Quantum Max Cut on a triangle-free graph with 11 vertices and 18 edges

On 11 qubits, hᵢⱼ = (1 − SWAPᵢⱼ)/2 projects on a singlet. Bound the top eigenvalue λ of Σ hᵢⱼ over the 18 edges 1–2, 1–5, 2–3, 3–4, 3–6, 3–8, 4–5, 4–7, 4–9, 5–6, 5–8, 6–7, 6–9, 7–8, 7–11, 8–9, 9–10, 10–11.

Bounds are rounded outwards (lower ones down, upper ones up). Percentages come from the printed bounds, and the share of λ that the matching achieves is rounded down.

Any state's score bounds λ from below. A maximum cut, {1,2,4,6,8,10,11} | {3,5,7,9}, misses 1–2, 10–11, and scores 16/2 as a product state. Singlets on the matching 2–3, 4–7, 5–6, 8–9, 10–11 leave 1/4 on the other edges, and score 5 + 13/4 = 8.25.

From above, a star of d edges has Σh ≤ (d+1)/2, so the positive parts of 2⟨h⟩ − 1 form a fractional matching. Its dual, yᵢ + yⱼ ≥ 1 with y = 1/2 on every vertex, gives λ ≤ (18 + 5.5)/2 = 11.75.

Squares of Hermitian operators are nonnegative, and expand by h² = h and {hᵢⱼ, hᵢₖ} = (hᵢⱼ + hᵢₖ − hⱼₖ)/2. Images are under the 48 symmetries generated by (7 9)(10 11), (6 8), (4 6), (1 2)(3 5) and (1 10)(2 11)(3 7)(5 9).
  (4 − 3h₁,₂ − 2h₁,₅)² = 16 − 12h₁,₂ − 9h₁,₅ − 3h₂,₅, weight 10, 4 images
  (5 − 2(h₃,₄ + h₄,₅ + h₄,₇ + h₄,₉))² = 25 − 10(h₃,₄ + h₄,₅ + h₄,₇ + h₄,₉) − 2(h₃,₅ + h₃,₇ + h₃,₉ + h₅,₇ + h₅,₉ + h₇,₉), weight 9, 3 images
  (5 − 2(h₁,₅ + h₄,₅ + h₅,₆ + h₅,₈))² = 25 − 10(h₁,₅ + h₄,₅ + h₅,₆ + h₅,₈) − 2(h₁,₄ + h₁,₆ + h₁,₈ + h₄,₆ + h₄,₈ + h₆,₈), weight 15, 4 images
The weighted sum is ≥ 0, with constant 4×10×16 + 3×9×25 + 4×15×25 = 2815. Dropping non-edges, each coefficient of −h should reach 240:
  1–2, 10–11: 2×10×12 = 240
  1–5, 2–3, 7–11, 9–10: 10×9 + 15×10 = 240
  12 edges like 3–4: 9×10 + 15×10 = 240
So λ ≤ 2815/240 < 11.7292.

Diagonalization certifies 10.65349 ≤ λ ≤ 10.65350. Measured from the lower end, the stars are 10% off and these squares 10%. At level k of a hierarchy, a semidefinite program finds the best sum of squares of degree-k polynomials in Paulis or swaps:
  Pauli level 1 (10 moments): λ ≤ 16.0860, 51% off
  swap level 1 (90 moments): λ ≤ 10.8178, 1.5% off
  Pauli level 2 (90 moments, 0.1 s): λ ≤ 10.7171, 0.60% off
  swap level 1 plus products of two edges (224 moments, 0.3 s): λ ≤ 10.65350, <0.001% off

Uncertified ⟨h⟩ at swap level 1 (in brackets, the top eigenstate), for one edge of each symmetry class: 0.84 (0.98) on 1–2, 0.47 (0.32) on 1–5, 0.61 (0.62) on 3–4. The relaxation puts 12.176 on the 36 pairs within {1…9}, where a total spin ≥ 1/2 allows (9 − 1)(9 + 3)/8 = 12. That constraint with its symmetry images gives 10.7669, closing 31% of the gap.

Total spin 11/2 scores 0. For each lower total spin S, the top eigenvalue, and its bound from swap level 1 with ⟨hS²⟩ = S(S+1)⟨h⟩ imposed:
  S = 9/2, irrep [10,1], dimension 11 − 1 = 10: x/2 ≈ 3.771, where x² − 9x + 11 = 0; bound 3.771
  S = 7/2, irrep [9,2], dimension 55 − 11 = 44: 6.568; bound 6.630
  S = 5/2, irrep [8,3], dimension 165 − 55 = 110: 8.474; bound 8.685
  S = 3/2, irrep [7,4], dimension 330 − 165 = 165: 9.863; bound 10.135
  S = 1/2, irrep [6,5], dimension 462 − 330 = 132: 10.653; bound 10.778
Only S = 1/2 has a bound reaching λ.

By the printed squares alone, the matching achieves 8.25/11.7292 ≥ 70.3% of λ. With an integral matching the star formula would read (18 + 5)/2 = 11.5, which the squares miss but diagonalization confirms.